Temple and Schur bounds for Fe₃Mn as a centred triangle

Site 1 is Mn³⁺ (s = 2); sites 2, 3, 4 are Fe³⁺ (s = 5/2). H = Σ J Sᵢ·Sⱼ over 6 bonds (model values, cm⁻¹):
J = 50 on 2–4, 3–4
J = 45 on 2–3
J = 12 on 1–3
J = 10 on 1–2, 1–4
Bound E(S), the lowest energy of total spin S, and find the ground state's spin.

Bounds are rounded outwards (lower ones down, upper ones up), and the squared elements w and the terms of Schur's sum are rounded up. Errors and differences come from the printed numbers.

With S(…) summing spins, H is H₀ = 45 S₂·S₃ + 50 S(2,3)·S₄ + 10 S₁·S(2,3,4) plus V = 2 S₁·S₃. If S(2,3) and S(2,3,4) have spins a and b, H₀ has Kambe's levels ε = −2.5 a(a+1) + 20 b(b+1) + 5 S(S+1) − 642.5. Also 2 S₁·S₃ ≥ −2×2×(5/2 + 1) = −14.

By Weyl, a sector's nth level is at least its nth ε − 14; ρ is this bound for n = 2. Its first Kambe state has ⟨H⟩ = η ≥ E, where each bond of V adds J × projection factors × the dot product of the groups it joins. V's squared elements w to other states follow from 6j symbols, and only nonzero ones are listed. Temple gives E ≥ η − Σw/(ρ − η) if η < ρ. The Schur complement gives E ≥ L if L < ρ and Σ w/(ε − 14 − L) ≤ η − L.

S = 3/2, 17 multiplets: (a, b) = (3, 1/2) at ε = −638.75, (2, 1/2) at −623.75, (4, 3/2) at −598.75, (3, 3/2) at −578.75, …
  η = −638.75 + 2×(4/3)×(−3/2) = −642.75, and ρ = −637.75.
  To (2, 1/2) at −623.75: w = 2²×27/4 = 27
  To (4, 3/2) at −598.75: w = 2²×30/7 < 17.15
  To (3, 3/2) at −578.75: w = 2²×5/2 = 10
  To (2, 3/2) at −563.75: w = 2²×27/28 < 3.858
  Temple: E ≥ −642.75 − 58.008/5 ≥ −654.36, worse than Weyl's −652.75.
  Schur: L = −646.57 works, as 27/8.82 + 17.15/33.82 + 10/53.82 + 3.858/68.82 ≤ 3.062 + 0.508 + 0.186 + 0.057 = 3.813 ≤ 3.82.

S = 1/2, 10 multiplets: (a, b) = (4, 3/2) at ε = −613.75, (3, 3/2) at −593.75, (2, 3/2) at −578.75, (1, 3/2) at −568.75, …
  η = −613.75 + 2×(−9/2) = −622.75, and ρ = −607.75.
  To (3, 3/2) at −593.75: w = 2²×27/7 < 15.429
  To (5, 5/2) at −538.75: w = 2²×11/18 < 2.4445
  To (4, 5/2) at −513.75: w = 2²×1/2 = 2
  To (3, 5/2) at −493.75: w = 2²×2/63 < 0.12699
  Temple: E ≥ −622.75 − 20.00049/15 ≥ −624.09.
  Schur: L = −623.77 works, as 15.429/16.02 + 2.4445/71.02 + 2/96.02 + 0.12699/116.02 ≤ 0.9632 + 0.0345 + 0.0209 + 0.0011 = 1.0197 ≤ 1.02.

S = 5/2, 21 multiplets: (a, b) = (3, 1/2) at ε = −613.75, (2, 1/2) at −598.75, (4, 3/2) at −573.75, (3, 3/2) at −553.75, …
  η = −613.75 + 2×(4/3) = −7333/12, between −611.084 and −611.083, and ρ = −612.75.
  To (2, 1/2) at −598.75: w = 2²×3 = 12
  To (4, 3/2) at −573.75: w = 2²×20/3 < 26.67
  To (3, 3/2) at −553.75: w = 2²×35/9 < 15.56
  To (2, 3/2) at −538.75: w = 2²×3/2 = 6
  Temple fails, as η ≥ ρ.
  Schur: L = −616.07 works, as 12/3.32 + 26.67/28.32 + 15.56/48.32 + 6/63.32 ≤ 3.615 + 0.942 + 0.323 + 0.095 = 4.975 ≤ 4.986.

Diagonalization certifies −644.54591 ≤ E(3/2) ≤ −644.54590. Errors from that upper end, relative to η − E ≈ −642.75 + 644.5459 = 1.7959, with Schur and Ritz keeping the lowest Kambe states exactly:
  Weyl: ≥ −652.75 (457%)
  Temple: ≥ −654.36 (546%)
  1 state: ≥ −646.57 (113%), ≤ −642.75 (100%)
  2 states: ≥ −644.69 (8.0%), ≤ −643.96 (33%)
  3 states: ≥ −644.566 (1.1%), ≤ −644.37 (9.8%)
  5 states: ≥ −644.5488 (0.16%), ≤ −644.530 (0.89%)
  9 states: ≥ −644.54591 (<0.01%), ≤ −644.54580 (<0.01%)
Second-order perturbation theory, −642.75 − 27/15 − 17.15/40 − 10/60 − 3.858/75 ≈ −645.20, is too low by 36% of η − E.

For other spins Weyl gives E(7/2) ≥ −552.75 from (4, 3/2), E(9/2) ≥ −432.75 from (5, 5/2), E(11/2) ≥ −237.75 from (5, 7/2), and no less for the rest. So S = 3/2 is lowest, by between −623.77 + 644.5459 = 20.7759 and −622.75 + 644.54591 = 21.79591 cm⁻¹.